Traces of powers of H for five Pauli strings on two qubits

Each site has a spin ½ with Pauli matrices X, Y, Z, and a string is a product of these. From symmetries and four moments of the spectrum, bound the lowest eigenvalue E₀ of
  (a) H = 2Z₁ + 2Z₂ − 2X₁X₂ − Z₁X₂ + Y₁Z₂
  (b) H = −3Z₁ + Z₂ + 3X₁X₂ + Z₁X₂ − 2Y₁Z₂
  (c) H = −2Z₁ + 2Z₂ − X₁X₂ − 2Z₁X₂ − Y₁Z₂

Bounds are rounded outwards (lower ones down, upper ones up). Percentages come from the rounded numbers as printed.

(a) Let τ be the trace divided by 4, which picks out the constant term. Then τ(H) = 0 and τ(H²) = 4 + 4 + 4 + 1 + 1 = 14. The commuting pairs give
  2(2Z₁)(2Z₂) = 8Z₁Z₂
  2(2Z₁)(−Z₁X₂) = −4X₂
  2(2Z₂)(Y₁Z₂) = 4Y₁
  2(−2X₁X₂)(Y₁Z₂) = −4Z₁Y₂
  2(−Z₁X₂)(Y₁Z₂) = 2X₁Y₂
so H² = 14 + 8Z₁Z₂ − 4X₂ + 2X₁Y₂ − 4Z₁Y₂ + 4Y₁. Pairing equal strings, τ(H³) = 0 and τ(H⁴) = 14² + 8² + 4² + 2² + 4² + 4² = 312.

By Samuelson's inequality, a value taken by a fraction w of a list is within √(variance·(1/w − 1)) of its mean. With w = 1/4, E₀ ≥ −√(14·3) = −√42 ≥ −6.4808.

The string Y₁X₂ anticommutes with every term, so −E₀ is a level of equal multiplicity, and E₀² fills at least 1/2 of the spectrum of H². For H², the variance is τ(H⁴) − τ(H²)². Here the mean is 14 and the variance is 312 − 196 = 116. So E₀² ≤ 14 + √(116·1) = 14 + 2√29, and E₀ ≥ −4.977.

The best mixed state proportional to (H − b)² has as its energy the lower root of τ(H²)x² − τ(H³)x − τ(H²)². From 14x² − 196 = 0, E₀ ≤ −√14 ≤ −3.7416. To do better, take the state (unnormalized, with Z = 1 on ↑):
  |↑↑⟩ − i|↑↓⟩ + (−1 − i)|↓↑⟩ + 4|↓↓⟩ on sites 1 and 2, with ⟨Z₁⟩ = −4/5, ⟨Z₂⟩ = −7/10, ⟨X₁X₂⟩ = 1/2, ⟨Y₁Z₂⟩ = −1/2, ⟨Z₁X₂⟩ = 2/5
This gives ⟨H⟩ = 2·(−4/5) + 2·(−7/10) − 2·(1/2) − 2/5 − 1/2 = −49/10 = −4.9.

Hence −4.977 ≤ E₀ ≤ −4.9, a gap of 1.6% of the trial energy's depth below the spectrum's mean (at 0). Numerically (uncertified) E₀ ≈ −4.97698, so the upper bound has over 99% of the slack.

(b) Here τ(H²) = 9 + 1 + 9 + 1 + 4 = 24. The commuting pairs give
  2(−3Z₁)(Z₂) = −6Z₁Z₂
  2(−3Z₁)(Z₁X₂) = −6X₂
  2(Z₂)(−2Y₁Z₂) = −4Y₁
  2(3X₁X₂)(−2Y₁Z₂) = −12Z₁Y₂
  2(Z₁X₂)(−2Y₁Z₂) = 4X₁Y₂
so H² = 24 − 6Z₁Z₂ − 6X₂ + 4X₁Y₂ − 12Z₁Y₂ − 4Y₁. Pairing equal strings, τ(H³) = 0 and τ(H⁴) = 24² + 6² + 6² + 4² + 12² + 4² = 824.

With w = 1/4, E₀ ≥ −√(24·3) = −6√2 ≥ −8.4853.

The string Y₁X₂ anticommutes with every term, so E₀² fills at least 1/2 of the spectrum of H². Here the mean is 24 and the variance is 824 − 576 = 248. So E₀² ≤ 24 + √(248·1) = 24 + 2√62, and E₀ ≥ −6.3047.

From 24x² − 576 = 0, E₀ ≤ −2√6 ≤ −4.8989. To do better, take the state:
  (2 − 3i)|↑↑⟩ − 6|↑↓⟩ + (2 + i)|↓↑⟩ + 3i|↓↓⟩ on sites 1 and 2, with ⟨Z₁⟩ = 5/9, ⟨Z₂⟩ = −3/7, ⟨X₁X₂⟩ = −2/3, ⟨Y₁Z₂⟩ = 52/63, ⟨Z₁X₂⟩ = −10/21
This gives ⟨H⟩ = −3·(5/9) − 3/7 + 3·(−2/3) − 10/21 − 2·(52/63) = −56/9 ≤ −6.2222.

Hence −6.3047 ≤ E₀ ≤ −6.2222, a gap of 1.3% of the trial energy's depth below the spectrum's mean (at 0). Numerically E₀ ≈ −6.3046, so the upper bound has over 99% of the slack.

(c) Here τ(H²) = 4 + 4 + 1 + 4 + 1 = 14. The commuting pairs give
  2(−2Z₁)(2Z₂) = −8Z₁Z₂
  2(−2Z₁)(−2Z₁X₂) = 8X₂
  2(2Z₂)(−Y₁Z₂) = −4Y₁
  2(−X₁X₂)(−Y₁Z₂) = 2Z₁Y₂
  2(−2Z₁X₂)(−Y₁Z₂) = −4X₁Y₂
so H² = 14 − 8Z₁Z₂ + 8X₂ − 4X₁Y₂ + 2Z₁Y₂ − 4Y₁. Pairing equal strings, τ(H³) = 0 and τ(H⁴) = 14² + 8² + 8² + 4² + 2² + 4² = 360.

With w = 1/4, E₀ ≥ −√(14·3) = −√42 ≥ −6.4808.

The string Y₁X₂ anticommutes with every term, so E₀² fills at least 1/2 of the spectrum of H². Here the mean is 14 and the variance is 360 − 196 = 164. So E₀² ≤ 14 + √(164·1) = 14 + 2√41, and E₀ ≥ −5.1775.

From 14x² − 196 = 0, E₀ ≤ −√14 ≤ −3.7416. To do better, take the state:
  3|↑↑⟩ + 7|↑↓⟩ + (1 + i)|↓↑⟩ − 2i|↓↓⟩ on sites 1 and 2, with ⟨Z₁⟩ = 13/16, ⟨Z₂⟩ = −21/32, ⟨X₁X₂⟩ = 7/32, ⟨Y₁Z₂⟩ = 17/32, ⟨Z₁X₂⟩ = 23/32
This gives ⟨H⟩ = −2·(13/16) + 2·(−21/32) − 7/32 − 2·(23/32) − 17/32 = −41/8 = −5.125.

Hence −5.1775 ≤ E₀ ≤ −5.125, a gap of 1.0% of the trial energy's depth below the spectrum's mean (at 0). Numerically E₀ ≈ −5.17748, so the upper bound has over 99% of the slack.